A Delsarte–Yudin test of an eigenspace embedding of the Grassmann graph of 2-dimensional subspaces of GF(2)⁴ with all antipodes as a ground state of 1/r³ on S¹³

N = 70 classical particles lie on the unit sphere in ℝ¹⁴, and r is the chord between two. The energy E sums 1/r³ over all 2415 pairs, and E₀ is its minimum. The candidate is the vertices of the Grassmann graph of 2-dimensional subspaces of GF(2)⁴, which is distance-regular with intersection array {18, 8; 1, 9}, projected on the eigenspace 3 of its adjacency matrix and normalized, together with their negatives.

Bounds are rounded outwards (lower ones down, upper ones up). Unlike other decimals, differences from a bound (also as percentages) use its printed value.

A vertex has 18, 16 others at graph distances 1, 2. The eigenvalue equation for the inner products t_i at distance i reads 18t₁ = 3, 1 + 9t₁ + 8t₂ = 3t₁, so they are 1/6, −1/4. Their squares sum to 5/2 over all vertices, which confirms the dimension 35/(5/2) = 14. The negatives repeat each count with the opposite sign.

With t = x·y = 1 − r²/2, a pair has f(t) = 1/(2 − 2t)^(3/2). The zonal polynomials of S¹³ are P₁ = t, P₂ = (14t² − 1)/13, P₃ = (16t³ − 3t)/13, P₄ = (96t⁴ − 32t² + 1)/65, … Decimals are calculated from unrounded values, and then rounded.
t | partners n | f | P₂ | P₃ | P₄
−1 | 1 | 0.125 | 1 | −1 | 1
−1/4 | 16 | 0.252982 | −1/104 | 1/26 | −1/104
−1/6 | 18 | 0.280566 | −11/234 | 23/702 | 1/351
1/6 | 18 | 0.464758 | −11/234 | −23/702 | 1/351
1/4 | 16 | 0.544331 | −1/104 | −1/26 | −1/104
So E/N = ½ Σ n f = 13.1489. The candidate's structure factors S_k = 1 + Σ n P_k are S₁ = 0, S₂ = 0, S₃ = 0, S₄ = 70/39, so it's a 3-design. Any configuration's S_k are sums of squares, and for h = Σ c_k P_k,
2E/N = 70c₀ − h(1) + Σ n (f − h) + Σ_(k≥1) c_k S_k.
A bound needs h ≤ f and c₁, c₂, … ≥ 0.

In an ideal 3-design, the 69 partners would have Σt = −1, Σt² = 4, Σt³ = −1. Gauss quadrature puts them at the roots of 55t² + 13t − 3, that is at −0.3799, 0.1436, with weights 20.83, 48.17. Let h touch f nearby. The divided differences of f at −2/5, −2/5, 1/7, 1/7 are
order 0: 0.213434, 0.213434, 0.445528, 0.445528
order 1: 0.228679, 0.427543, 0.779674
order 2: 0.366328, 0.648664
order 3: 0.520093
Newton's products expand as
t + 2/5 = 2/5 + P₁
(t + 2/5)² = 81/350 + (4/5) P₁ + (13/14) P₂
(t + 2/5)²(t − 1/7) = 59/2450 + (653/2800) P₁ + (299/490) P₂ + (13/16) P₃
So h = 0.402209 + 0.643034 P₁ + 0.657524 P₂ + 0.422576 P₃. The slack f − h = (t + 2/5)²(t − 1/7)² f⁽⁴⁾(ξ)/24 is nonnegative, like every derivative of f. Hence E₀/N ≥ (70c₀ − h(1))/2 ≈ (70 × 0.402209 − 2.12534)/2, and
13.014 ≤ E₀/N ≤ 13.149.

These bounds differ by 0.135, which is 10% of the 1.32 saved over random positions. Of the slack, 48.7% comes from t = −1, 9.5% from t = −1/4, 17.4% from t = −1/6, 0.9% from t = 1/6 and 23.5% from t = 1/4. The candidate is not a ground state: numerical descent reaches a verified E/N ≤ 13.047, which is below the candidate's E/N by 0.102, or 76% of the gap. So 13.014 ≤ E₀/N ≤ 13.047.

Lower degrees give 11.9 (degree 1, contacts at −0.014) and 12.56 (degree 2, contacts at −1, 0.044).